Effective mass along ∇x from the ground state's density, in a simple cubic lattice with space group P4₁32

In the infinite continuum, H = −∇² + (∇²√ρ)/√ρ has ground state √ρ, where

ρ = 1 − 0.25 C₁ − 0.15 C₂
C₁ = cos x cos y cos z − sin x sin y sin z
C₂ = sin 2x sin y − sin 2x cos z + cyclic

For small k along ∇x the lowest band is φ|k|². Bound φ = m/m*, which is also a mean-field condensate's superfluid fraction at this density. “+ cyclic” adds the two images, under x → y → z → x, of all the terms before it in its sum.

Bounds are rounded outwards (lower ones down, upper ones up). Percentages come from the printed numbers.

For periodic u, the state √ρ exp(iκ(x + u)) has energy κ²J, where J = ⟨ρ|∇(x + u)|²⟩ is a mean over the cell. The best u is exact to order κ², so φ = min J. Subdividing the cell proves 0.18 ≤ ρ ≤ 1.82, so φ ≥ 0.18. By Cauchy–Schwarz, any conserved current also gives a lower bound. A uniform one gives φ ≥ 1/⟨1/ρ⟩ ≥ 0.93, and straight streamlines (Leggett) the mean of each line's harmonic mean, φ ≥ 0.95. At fixed x, ρ averages to 1, so no u(x) improves on φ ≤ 1.

Any u has a residual r = ∇·ρ∇(x + u), and correcting it would lower J by exactly ⟨r (−∇·ρ∇)⁻¹ r⟩. Replacing ρ there by its extremes puts the minimum between J − R/0.18 and J − R/1.82, where R = ⟨r (−∇²)⁻¹ r⟩. These 24 waves are needed, with −∇²f = tf:

wave | t | mean square
f₁ = cos x sin y sin z + sin x cos y cos z | 3 | 1/4
f₂ = cos 2x sin y − cos 2x cos z | 5 | 1/2
f₃ = sin x sin 2y + cos x sin 2z | 5 | 1/2
f₄ = cos x cos y − sin x sin z | 2 | 1/2
f₅ = cos 2x cos y sin z | 6 | 1/8
f₆ = sin x cos 2y sin z + cos x cos y cos 2z | 6 | 1/4
f₇ = cos x sin 2y cos z − sin x sin y sin 2z | 6 | 1/4
f₈ = sin 2x cos 2y + sin 2x cos 2z | 8 | 1/2
f₉ = cos 3x cos y + sin 3x sin z | 10 | 1/2
f₁₀ = cos x cos 3y + sin x sin 3z | 10 | 1/2
f₁₁ = cos 3y sin z + cos y sin 3z | 10 | 1/2
f₁₂ = cos 2x sin 2y sin 2z | 12 | 1/8
f₁₃ = sin 3x cos 2y sin z − cos 3x cos y cos 2z | 14 | 1/4
f₁₄ = cos 3x sin 2y cos z + sin 3x sin y sin 2z | 14 | 1/4
f₁₅ = sin 2x sin 3y cos z + sin 2x sin y cos 3z | 14 | 1/4
f₁₆ = cos 2x cos 3y sin z − cos 2x cos y sin 3z | 14 | 1/4
f₁₇ = cos x cos 3y cos 2z − sin x cos 2y sin 3z | 14 | 1/4
f₁₈ = sin x sin 3y sin 2z + cos x sin 2y cos 3z | 14 | 1/4
f₁₉ = sin 4x | 16 | 1/2
f₂₀ = sin 4x sin y cos z | 18 | 1/8
f₂₁ = cos 3x cos 3y − sin 3x sin 3z | 18 | 1/2
f₂₂ = sin x cos 4y sin z − cos x cos y cos 4z | 18 | 1/4
f₂₃ = sin 4x cos 2y − sin 4x cos 2z | 20 | 1/2
f₂₄ = sin 2x cos 4y − sin 2x cos 4z | 20 | 1/2

∇x·∇C₁ = −f₁ and ∇x·∇C₂ = 2 f₂ + f₃. So u = 0 has r = 0.25 f₁ − 0.3 f₂ − 0.15 f₃ and R = 0.25²×(1/4)/3 + 0.3²×(1/2)/5 + 0.15²×(1/2)/5 ≈ 0.01646, giving 0.908 ≤ φ ≤ 0.991, which gains nothing from below. Next vary u in f₁, f₂ and f₃.

−∇·(C₁∇f₁) = f₈ + (3/2) f₁₂
−∇·(C₂∇f₁) = −f₅ − f₆ + f₉ − f₁₀ + f₁₁ − (3/2) f₁₃ − (3/2) f₁₄ − (3/2) f₁₅ + (3/2) f₁₆ + (3/2) f₁₇ + (3/2) f₁₈
−∇·(C₁∇f₂) = −(1/2) f₄ − f₆ + f₇ − (3/2) f₉ + 2 f₁₃ + 2 f₁₄
−∇·(C₂∇f₂) = −(1/4) f₄ + 3 f₅ + (3/2) f₇ − (5/4) f₉ + (5/4) f₁₀ − 6 f₁₂ + (7/2) f₁₄ − (7/2) f₁₆ + 4 f₁₉ − 9 f₂₀ + (9/4) f₂₁ − (5/2) f₂₃
−∇·(C₁∇f₃) = 2 f₅ + (3/2) f₁₁ + 2 f₁₅ − 2 f₁₆
−∇·(C₂∇f₃) = −(1/4) f₄ − (5/4) f₉ − (5/4) f₁₀ − 6 f₁₂ + (7/2) f₁₄ − (7/2) f₁₈ + (9/4) f₂₁ − (9/2) f₂₂ + (5/2) f₂₄

With coefficients c₁, c₂ and c₃, J = 1 − 0.125 c₁ + 0.3 c₂ + 0.15 c₃ + 0.75 c₁² + 2.5 c₂² + 2.5 c₃². Near its minimum, u = 0.083 f₁ − 0.06 f₂ − 0.03 f₃ has J ≈ 0.98354 and
r = 0.001 f₁ + 0.010875 f₄ − 0.05445 f₅ + 0.00255 f₆ − 0.0285 f₇ + 0.02075 f₈ + 0.051825 f₉ − 0.018075 f₁₀ + 0.0012 f₁₁ + 0.112125 f₁₂ − 0.048675 f₁₃ − 0.095925 f₁₄ − 0.033675 f₁₅ + 0.065175 f₁₆ + 0.018675 f₁₇ + 0.034425 f₁₈ − 0.036 f₁₉ + 0.081 f₂₀ − 0.030375 f₂₁ + 0.02025 f₂₂ + 0.0225 f₂₃ − 0.01125 f₂₄.
Then R ≈ 0.000897 (its largest parts being 18% from f₁₄, 15% from f₉ and 15% from f₁₂), so 0.9785 ≤ φ ≤ 0.9831. The best u has the symmetry of ∇x·∇ρ, and all such waves up to a cutoff give:

symmetrized waves in u | J ≤ | φ ≥ | φ ≤ | width/(1 − φ) | time
6 with t ≤ 5 | 0.9836 | 0.9786 | 0.9831 | 26% | 5 ms
14 with t ≤ 9 | 0.9834 | 0.9791 | 0.9830 | 22% | 0.8 ms
31 with t ≤ 16 | 0.98267 | 0.98168 | 0.98257 | 5.1% | 1 ms
72 with t ≤ 26 | 0.98251 | 0.98221 | 0.98248 | 1.5% | 1 ms
161 with t ≤ 45 | 0.982437 | 0.982404 | 0.982433 | 0.17% | 8 ms
359 with t ≤ 77 | 0.9824280 | 0.9824255 | 0.9824278 | 0.013% | 20 ms
483 with t ≤ 94 | 0.98242753 | 0.98242662 | 0.98242744 | 0.0047% | 31 ms

So 1.01788687 ≤ m*/m ≤ 1.01788773. Second order in ρ − 1 gives 1 − 0.01646, which is provably too high, by about 6.3% of 1 − φ.

Changing the modulation gives:

ρ | second order | certified φ
1 − 0.125 C₁ − 0.075 C₂ | 0.9959 | [0.9958, 0.9959]
1 − 0.15 C₂ | 0.9888 | [0.9884, 0.9885]
1 − 0.25 C₁ | 0.9948 | [0.9947, 0.9948]